The three lowest ³D° levels of Be²⁺, with all forces screened at κ = 0.04

Two electrons move in continuous space around a fixed nucleus of charge 4. In atomic units,
H = p₁²/2 + p₂²/2 − 4exp(−0.04r₁)/r₁ − 4exp(−0.04r₂)/r₂ + exp(−0.04r₁₂)/r₁₂.
The ³D° sector has L = 2, odd parity and antisymmetry in the positions of 1 and 2. It has no s orbitals, so its continuum starts at E∞, the screened 2p energy of Be³⁺. Enclose its lowest levels E₁ ≤ E₂ ≤ E₃, relative to the binding energies Bₖ = E∞ − Eₖ, taking the bound on E₄ from a homotopy.

Bounds and the final ranges are rounded outwards (lower ends down, upper ends up), but Ritz values along the path to the nearest. Gaps, shortfalls and margins come from the printed numbers, unless stated otherwise.

The start. Dropping exp(−0.04r₁₂)/r₁₂ leaves H(0), two electrons in −4exp(−0.04r)/r. Counting nodes in interval arithmetic gives −1.843923586 ≤ E∞ ≤ −1.843923585. Every other orbital with l ≥ 1 lies above −0.74, and twice that exceeds E∞, so below E∞ one electron stays in 2p. Screening raises a level by between 0 and 0.16:
orbital | Coulomb | screened ≥ | Coulomb + 0.16
3d | −0.888889 | −0.736985 | −0.728889
4d | −0.500000 | −0.355646 | −0.340000
5d | −0.320000 | −0.184709 | −0.160000
6d | −0.222222 | −0.097151 | −0.062222
7d | −0.163265 | −0.049278 | −0.003265
8d | −0.125000 | −0.022681 | 0.035000
9d | −0.098765 | −0.008448 | 0.061235
Adding E∞, the lowest ³D° levels of H(0) are at least −2.58091 (2p3d), −2.19957 (2p4d), −2.02864 (2p5d), −1.94108 (2p6d), −1.89321 (2p7d), −1.86661 (2p8d) and −1.85238 (2p9d).

The homotopy. H(t) = H(0) + t exp(−0.04r₁₂)/r₁₂ increases with t, so a lower bound on a level holds for all later t. Each step picks a t at which level j is still under the known bound ρ on level j + 1, and bounds level j by Temple's inequality, Eⱼ ≥ ⟨H⟩ − σ²/(ρ − ⟨H⟩), for a function of 147 terms with variance σ². It starts from H(0)'s level 7, and rounds each bound down:
t | known | ⟨H(t)⟩ | σ² | new
0.7 | E₇ ≥ −1.85238 | −1.852743 | 1.076e-7 | E₆ ≥ −1.85304
1 | E₆ ≥ −1.85304 | −1.860202 | 1.96e-7 | E₅ ≥ −1.86023
1 | E₅ ≥ −1.86023 | −1.881837 | 4.56e-5 | E₄ ≥ −1.88395
So the index falls from 7 to 4, and that level's Ritz value at t = 1 is −1.88393.

The lowest Ritz values along the path, in the homotopy's space of 147 terms:
t | E₁ | E₂ | E₃ | E₄ | E₅
0 | −2.58091 | −2.19957 | −2.02862 | −1.94107 | −1.89320
0.25 | −2.48910 | −2.15154 | −2.00100 | −1.92455 | −1.88331
0.5 | −2.40294 | −2.10667 | −1.97546 | −1.90950 | −1.87451
0.75 | −2.32250 | −2.06505 | −1.95206 | −1.89596 | −1.86680
1 | −2.24782 | −2.02676 | −1.93083 | −1.88393 | −1.86020

Temple and Lehmann. Take the bound on E₄ as ρ = −1.88395. No level lies between E₃ and ρ, so (H − E₃)(H + 1.88395) ≥ 0. Any ψ with ⟨H⟩ < −1.88395 and variance σ² then gives E₃ ≥ ⟨H⟩ − σ²/(−1.88395 − ⟨H⟩). Temple's bound uses the third Rayleigh–Ritz function, and Lehmann's the function that maximizes the right-hand side, among
ψ = [Aw₂P(Ω) + Aw₁P(Ω − 2)] exp(−2r₁ − 0.78r₂) + Aw₂P(Ω − 2) exp(−3r₁ − 3r₂) − (1 ↔ 2),
where wⱼ = xⱼ + iyⱼ, A = w₁z₂ − z₁w₂, and each P(n) is any polynomial of degree n in r₁, r₂, r₁₂ (absent for n < 0). The table gives the Ritz upper bound, that function's variance, the two lower bounds, and the gap from Lehmann to Ritz.
Ω | terms | Ritz | σ² | Temple | Lehmann | gap/B₃ | seconds
1 | 4 | −0.639 | 1.23 | – | – | – | 0.1
2 | 12 | −1.882 | 0.0299 | – | – | – | 0.4
3 | 28 | −1.923 | 0.00571 | −2.07 | −1.954 | 0.36 | 0.8
4 | 55 | −1.9298 | 0.00138 | −1.960 | −1.9323 | 0.029 | 1
5 | 96 | −1.93071 | 2.22e-4 | −1.9355 | −1.93094 | 0.0026 | 3
6 | 154 | −1.930822 | 2.96e-5 | −1.93146 | −1.930842 | 2.3e-4 | 6
Up to Ω = 2 the Ritz value exceeds −1.88395, so no lower bound is given. At Ω = 3, by the unrounded values, Lehmann gives up about 0.0022 in ⟨H⟩ to cut σ² from 0.00571 to 0.00119. Interval arithmetic certifies −1.930842 ≤ E₃ ≤ −1.930822, and the upper bound gives the scale B₃ ≈ 0.08690.

A certificate of 10 terms:
ψ = (1 + 0.19r₁₂ − 0.15r₂² − 0.069r₂r₁₂ + 0.02r₂³ + 0.0056r₂r₁₂² − 0.0018r₁₂³) Aw₂ exp(−2r₁ − 0.78r₂) + (0.046) Aw₁ exp(−2r₁ − 0.78r₂) + (1.7r₂ + 2.2r₁) Aw₂ exp(−3r₁ − 3r₂) − (1 ↔ 2)
has ⟨H⟩ ≈ −1.9240 and σ² ≈ 0.00185. Subtracting 0.00185/0.04005 gives E₃ ≥ −1.971, which is 0.46 B₃ short of the upper bound. Refitting without each term in turn, with unrounded coefficients, multiplies the shortfall by 2.7, 2.1, 3.0, 2.0, 3.1, 1.4, 1.2, 1.2, 1.2, 1.4.

What mattered for E₃. With the space at Ω = 5 restricted in one way at a time, the unrounded bounds lie this far from the unrounded Ritz value at Ω = 6, in units of B₃:
restriction | terms | Ritz above | Lehmann below
full space | 96 | 0.0012 | 0.0013
without exp(−3r₁ − 3r₂) | 76 | 0.0023 | 0.0061
no r₁₂ in P | 41 | 0.0059 | 0.17
even powers of r₁₂ in P | 60 | 0.0018 | 0.083
P linear in r₁₂ | 68 | 0.0012 | 0.0062
P quadratic in r₁₂ | 84 | 0.0012 | 0.0015
only the factor Aw₂ | 76 | 0.0014 | 0.0025

Level 2. The lower bound on E₃, rounded down, now serves as ρ = −1.9309, with
ψ = [Aw₂P(Ω) + Aw₁P(Ω − 2)] exp(−2r₁ − 0.98r₂) + Aw₂P(Ω − 2) exp(−3r₁ − 3r₂) − (1 ↔ 2).
Ω | terms | Ritz | σ² | Temple | Lehmann | gap/B₂ | seconds
1 | 4 | −1.9787 | 0.0257 | −2.52 | −2.26 | 1.5 | 0.1
2 | 12 | −2.0215 | 0.00492 | −2.076 | −2.042 | 0.11 | 0.4
3 | 28 | −2.0263 | 7.92e-4 | −2.0347 | −2.0277 | 0.0077 | 0.8
4 | 55 | −2.026736 | 7.25e-5 | −2.02750 | −2.02684 | 5.7e-4 | 1
5 | 96 | −2.0267622 | 5.33e-6 | −2.026818 | −2.0267693 | 3.9e-5 | 3
6 | 154 | −2.02676356 | 2.67e-7 | −2.0267664 | −2.02676396 | 2.2e-6 | 6
At Ω = 2, by the unrounded values, Lehmann gives up about 0.0020 in ⟨H⟩ to cut σ² from 0.00492 to 0.00195. So −2.02676396 ≤ E₂ ≤ −2.02676356, and the upper bound gives the scale B₂ ≈ 0.1828.

A certificate of 9 terms:
ψ = (1 − 0.31r₂ + 0.11r₁₂ + 0.071r₂² − 0.01r₁r₂ − 0.028r₂r₁₂ + 0.0086r₁r₁₂ − 0.015r₂³ + 0.00029r₁r₂²) Aw₂ exp(−2r₁ − 0.98r₂) − (1 ↔ 2)
has ⟨H⟩ ≈ −2.02599 and σ² ≈ 6.88e-4. Subtracting 6.88e-4/0.09509 gives E₂ ≥ −2.0333, which is 0.036 B₂ short of the upper bound. Refitted without each term in turn, the shortfall grows by factors of 11, 2.7, 3.6, 1.7, 1.1, 3.6, 1.1, 3.8, 1.0.

Uncertified moments of three trial functions for E₂, where a cusp is the mean logarithmic slope of ψ/A at contact:
function | Ritz, Ω = 2 | Lehmann, Ω = 2 | Ritz, Ω = 6
⟨r₁⟩ = ⟨r₂⟩ | 3.753 | 3.611 | 4.123
⟨r₁₂⟩ | 6.400 | 6.125 | 7.126
⟨1/r₁₂⟩ | 0.1999 | 0.2140 | 0.1812
cusp in r₁ (Kato's value: −2) | −2.020 | −2.006 | −2.000

Level 1. The lower bound on E₂, rounded down, now serves as ρ = −2.027, with
ψ = [Aw₂P(Ω) + Aw₁P(Ω − 2)] exp(−2r₁ − 1.3r₂) + Aw₂P(Ω − 2) exp(−3r₁ − 3r₂) − (1 ↔ 2).
Ω | terms | Ritz | σ² | Temple | Lehmann | gap/B₁ | seconds
0 | 1 | −2.209 | 0.03476 | −2.40 | −2.40 | 0.47 | 0.06
1 | 4 | −2.244 | 0.00463 | −2.266 | −2.259 | 0.037 | 0.09
2 | 12 | −2.24768 | 3.36e-4 | −2.2493 | −2.24820 | 0.0013 | 0.4
3 | 28 | −2.247814 | 3.02e-5 | −2.24796 | −2.247876 | 1.5e-4 | 0.8
4 | 55 | −2.2478190 | 2.40e-6 | −2.247830 | −2.2478263 | 1.8e-5 | 1
5 | 96 | −2.24781925 | 2.55e-7 | −2.2478205 | −2.24782005 | 2.0e-6 | 3
So −2.24782005 ≤ E₁ ≤ −2.24781925, and the upper bound gives the scale B₁ ≈ 0.4039.

A certificate of 8 terms:
ψ = (1 + 0.012r₂ + 0.19r₁₂ + 0.079r₂² − 0.043r₁r₂ + 0.043r₁r₁₂ − 0.028r₁₂² + 0.0018r₁₂³) Aw₂ exp(−2r₁ − 1.3r₂) − (1 ↔ 2)
has ⟨H⟩ ≈ −2.247491 and σ² ≈ 1.11e-4. Subtracting 1.11e-4/0.220491 gives E₁ ≥ −2.24800, which is 4.5e-4 B₁ short of the upper bound. Refitted without each term in turn, the shortfall grows by factors of 280, 1.0, 27, 29, 14, 15, 5.6, 2.4.

Where the slack in E₁ is. By quadrature, each range of the larger distance holds these shares of the Ritz function's probability and variance:
max(r₁, r₂) | probability at Ω = 4 | σ² at Ω = 2 | σ² at Ω = 4
below 0.5 | < 0.1% | 6.3% | 4.5%
0.5 to 1 | 0.2% | 27.5% | 12.3%
1 to 4 | 70.8% | 53.0% | 75.9%
4 to 9 | 28.9% | 12.4% | 6.3%
above 9 | 0.1% | 0.8% | 1.0%

What the starting level buys:
start at t = 0 | steps in t | E₄ ≥ | margin over E₃'s upper bound, in B₃
E₄ ≥ −1.94108 | none | −1.94108 | too low
E₅ ≥ −1.89321 | 0.79 | −1.89449 | 0.42
E₆ ≥ −1.86661 | 0.74, 1 | −1.88396 | 0.54
E₇ ≥ −1.85238 | 0.7, 1, 1 | −1.88395 | 0.54

What follows. One unit of energy is about 27.211 eV, and the approximate values come from the lower ends. The last 2 columns show how far each lower bound falls short of the best upper one, divided by that level's scale.
k | Bₖ | ≈ Bₖ in eV | H(0) | Lehmann
1 | 0.40389566 to 0.40389647 | 11.0 | 0.82 | 2.0e-6
2 | 0.18283997 to 0.18284038 | 4.98 | 0.95 | 2.2e-6
3 | 0.086898 to 0.086919 | 2.36 | 1.1 | 2.3e-4
The fourth ³D° level is bound by at most 0.041.